The best order of 7 unequal line charges on a ring

7 classical particles move on a circle of radius 1: 3 of kind A (charge q = 3), 2 of kind B (charge q = 4) and 2 of kind C (charge q = 9). A pair at chord distance r adds −qq′ ln r. Find the order in the ground state, and enclose its energy E₀.

Bounds, including the cost of other orders, are rounded outwards (lower ones down, upper ones up), and the closest rival's energy down and its slack up. Percentages come from the printed bounds.

Clusters first. Each pair is best off diametrically opposite, which gives AA 3 × (−6.23832), AB 6 × (−8.31777), AC 6 × (−18.71497), BB 1 × (−11.09035), BC 4 × (−24.9533), CC 1 × (−56.14492). So E₀ ≥ −347.96. The sum of a triple's three such pair energies has the minimum (certified as below) AAA −14.831 (×1), AAB −18.201 (×6), AAC −36.343 (×6), ABB −22.065 (×3), ABC −42.941 (×12), ACC −78.271 (×3), BBC −49.763 (×2), BCC −86.728 (×2). Each pair lies in 5 triples, and dividing the total by 5 gives E₀ ≥ −286.28. The 35 clusters of 4, divided by 10, give −246.85. The 21 clusters of 5, divided by 10, give −218.56.

In a fixed cyclic order a pair's angle θ stays between 0 and 2π, and with r = 2 sin(θ/2) its energy has a second derivative of at least (1/4)qq′. Under shifts δ with Σqδ = 0, the pairs' Taylor terms ½ × (1/4)qq′(δ − δ′)² add up to (35/8)Σqδ², as Σq = 35. So trial angles with net torques G (per radian) bound their whole order by E ≥ E_trial − Σ (2/35)G²/q. Take ABACABC at 0, 39.1, 78.2, 137.2, 196.5, 236.4, 301 degrees. For each later particle, a row gives the distance, the pair energy and the torque on that particle, each calculated from the angles.
A₁ | 0.669, 4.819015, 16.897 | 1.261, −2.089655, 5.537 | 1.862, −16.786201, 5.291 | 1.979, −6.144702, −0.652 | 1.763, −6.801527, −3.217 | 0.985, 0.412259, −23.861
B₂ | 0.669, 4.819015, 16.897 | 1.511, −14.849382, 15.62 | 1.961, −8.082858, 1.199 | 1.977, −10.90732, −1.217 | 1.511, −14.849382, −15.62
A₃ | 0.985, 0.412259, 23.861 | 1.717, −4.865341, 2.688 | 1.964, −8.099294, 1.155 | 1.862, −16.786201, −5.291
C₄ | 0.989, 0.287703, 23.716 | 1.523, −15.146366, 15.319 | 1.98, −55.33278, 5.764
A₅ | 0.682, 4.585672, 16.53 | 1.581, −12.374028, 10.453
B₆ | 1.069, −2.392105, 28.473
particle | G | slack
A₁ | 0.005 | 4.8×10⁻⁷
B₂ | 0.018 | 4.6×10⁻⁶
A₃ | 0.021 | 8.4×10⁻⁶
C₄ | −0.027 | 4.6×10⁻⁶
A₅ | −0.032 | 2.0×10⁻⁵
B₆ | 0.097 | 0.00013
C₇ | −0.082 | 4.3×10⁻⁵
The rows' pair energies sum to −26.590811 − 43.869927 − 29.338577 − 70.191443 − 7.788356 − 2.392105. The minimum for ABACABC is therefore in [−180.17144, −180.17121].

trial for ABACABC | lower | upper | gap/(Σ_pairs qq′)
equal spacing | −189 | −174 | 3.0%
equilibrium rounded to 5° | −180.40 | −180.01 | 0.078%
equilibrium rounded to 1° | −180.1746 | −180.1683 | 0.0013%
equilibrium rounded to 0.1° | −180.17144 | −180.17121 | 4.6×10⁻⁵%
Here Σ_pairs qq′ = 502. Measured from the final upper bound, the cluster bounds leave 33%, 21%, 13% and 7.6%.

The closest rival, AACABBC, taken at 0, 35.4, 94.5, 153.5, 192.7, 236.4, 300.8, has the torques 0.01, −0.046, 0.085, 0.015, −0.026, 0.047, −0.086, so it can't go below its energy less its slack, −180.16777 − 0.00019 = −180.16796. Certifying all 18 orders (up to rotation and reflection) at their equilibria, in interval arithmetic, took 0.03 s. The table has the lowest 14 and the highest two.
rank | order | spacings, each to the nearest degree | E, at least
1 | ABACABC | 39, 39, 59, 59, 40, 65, 59 | −180.171290
2 | AACABBC | 35, 59, 59, 39, 44, 64, 59 | −180.16785
3 | AACBABC | 35, 59, 64, 39, 39, 64, 59 | −180.1141
4 | AABCABC | 34, 39, 64, 59, 40, 65, 59 | −180.1084
5 | AABCBAC | 34, 39, 64, 65, 40, 59, 59 | −180.1078
6 | ABBACAC | 39, 43, 39, 59, 61, 61, 59 | −180.1017
7 | AAACBBC | 34, 34, 59, 65, 45, 65, 59 | −180.0944
8 | ABABCAC | 39, 38, 39, 64, 61, 61, 59 | −180.035
9 | AABBCAC | 34, 38, 43, 64, 61, 61, 59 | −180.026
10 | AABACBC | 34, 38, 39, 59, 66, 66, 59 | −179.990
11 | AABCACB | 33, 38, 64, 61, 61, 64, 38 | −179.956
12 | AAABCBC | 34, 33, 38, 64, 66, 66, 59 | −179.909
13 | AABBACC | 34, 38, 43, 39, 59, 88, 59 | −179.608
14 | ABABACC | 39, 38, 38, 39, 59, 88, 59 | −179.604
17 | AAABBCC | 34, 33, 38, 43, 65, 88, 59 | −179.507
18 | AAABCCB | 33, 33, 38, 64, 88, 64, 38 | −179.427
The first equilibrium's energy is at most −180.171289. So −180.171290 ≤ E₀ ≤ −180.171289, and the ground state is ABACABC. Any inequivalent order costs at least 0.0034 more, about 0.00068% of Σ_pairs qq′.